The order of the low levels of LiH₂³⁺ (isosceles triangle with apex angle 120°, R = 0.8 bohr)

Two electrons move in the continuum around fixed nuclei: Li and H(2) are each a distance R from H(1), at an angle of 120°, where R = 0.8. In atomic units Ĥ = h₁ + h₂ + 1/r₁₂, with h = −∇²/2 − 3/r_Li − 1/r_H(1) − 1/r_H(2). Energies omit the nuclear repulsion, 1/0.8 + 3/0.8 + 3/1.386 ≈ 7.165. The point group is Cs, with Li at (0.42, 0, 0), H(1) at (−0.33, −0.26, 0) and H(2) at (−0.94, 0.26, 0). Levels are numbered 1¹A′, 2¹A′, … in each sector. How much of their order can be proved?

Bounds are rounded outwards (lower ones down, upper ones up). Gaps come from the printed numbers.

The states of h below −1 are counted by the eigenvalues above 1 of its Birman–Schwinger kernel. Expanding that in 1518 Sturmians, with a bound on the rest, shows that eigenvalue number 15 is at most 0.935, so there are only 14: 10×a′ + 4×a″. Gaussian orbitals |i⟩ approximate those, and 9×a′ + 4×a″ more allow for correlation. Bounds on their residuals prove h ≥ Σ eᵢ|i⟩⟨i| − 1(1 − P), where P projects on all 27. These are the main ones used below, with their radius about the centre of charge, their mean inverse distance from each kind of centre (which shows where they sit) and their e:

orbital | √⟨r²⟩ | ⟨1/r_Li⟩ | ⟨1/r_H(1)⟩ | ⟨1/r_H(2)⟩ | e
1a′ | 0.659 | 2.95 | 1.39 | 0.79 | −6.544
2a′ | 1.08 | 1.15 | 1.48 | 1.43 | −3.500
3a′ | 1.35 | 0.93 | 0.96 | 0.77 | −2.571
1a″ | 1.38 | 0.93 | 0.86 | 0.69 | −2.489
4a′ | 1.9 | 0.87 | 0.67 | 0.50 | −2.147
5a′ | 2.0 | 0.69 | 0.69 | 0.80 | −1.590

Without repulsion a configuration has its bare energy, the sum of its e. A state with an electron outside P is only known to lie above −6.544 − 1 = −7.544, a ceiling on every bound from these orbitals. Bazley's projection restores part of the repulsion: by Cauchy–Schwarz, 1/r₁₂ is at least the operator that is (Q r₁₂ Q)⁻¹ on a set Q of configurations and 0 elsewhere, so that replacement lowers every level. Here Q holds all 729 products, and the true Ĥ in the same space gives upper bounds (17 s). Each gap is relative to the level's distance below the one-electron ion at −6.541.

level | leading configuration (uncertified) | its bare energy | lower | upper | gap
1¹A′ | (1a′)² 97% | −6.544 − 6.544 = −13.088 | −11.482 | −11.360 | 2.5%
1³A′ | 1a′ 2a′ 98% | −6.544 − 3.500 = −10.044 | −9.233 | −9.218 | 0.56%
2¹A′ | 1a′ 2a′ 93% | −6.544 − 3.500 = −10.044 | −9.014 | −8.953 | 2.5%
2³A′ | 1a′ 3a′ 97% | −6.544 − 2.571 = −9.115 | −8.347 | −8.331 | 0.89%
1³A″ | 1a′ 1a″ 96% | −6.544 − 2.489 = −9.033 | −8.274 | −8.258 | 0.93%
3¹A′ | 1a′ 3a′ 92% | −6.544 − 2.571 = −9.115 | −8.254 | −8.221 | 2.0%
1¹A″ | 1a′ 1a″ 92% | −6.544 − 2.489 = −9.033 | −8.189 | −8.159 | 1.9%
3³A′ | 1a′ 4a′ 96% | −6.544 − 2.147 = −8.691 | −8.054 | −8.038 | 1.1%
4¹A′ | 1a′ 4a′ 90% | −6.544 − 2.147 = −8.691 | −7.980 | −7.943 | 2.6%
4³A′ | 1a′ 5a′ 76% | −6.544 − 1.590 = −8.134 | −7.614 | −7.581 | 3.2%

The same calculation puts every other level at −7.561 or above, so exactly 5·1 + 5·3 = 20 states lie lower, counting each level's spin and spatial degeneracy. The proved order is 1¹A′ < 1³A′ < 2¹A′ < 2³A′ < 1³A″ < 3¹A′ < 1¹A″ < 3³A′ < 4¹A′ < 4³A′. Repulsion puts 1³A″ below 3¹A′, although 1a′ 1a″ starts 0.082 above 1a′ 3a′.

Separate Temple–Lehmann bounds with correlated Gaussians narrow 1¹A′ to [−11.3689734, −11.3689525], 1³A′ to [−9.220225, −9.219958] and 1³A″ to [−8.261569, −8.261123].

Where one configuration makes up at least half of both a triplet and a singlet of the same symmetry, the best of these enclosures test Hund's rule. The means are those of the pure configuration in each spin:

configuration | levels | ⟨r₁₂⟩ | ⟨1/r₁₂⟩ | singlet − triplet | lower level
1a′ 2a′ | 1³A′, 2¹A′ | 1.36, 1.18 | 0.852, 1.18 | [0.205958, 0.267225] | triplet
1a′ 3a′ | 2³A′, 3¹A′ | 1.44, 1.32 | 0.822, 0.993 | [0.077, 0.126] | triplet
1a′ 1a″ | 1³A″, 1¹A″ | 1.45, 1.33 | 0.817, 0.980 | [0.072123, 0.102569] | triplet
1a′ 4a′ | 3³A′, 4¹A′ | 1.73, 1.68 | 0.685, 0.831 | [0.058, 0.111] | triplet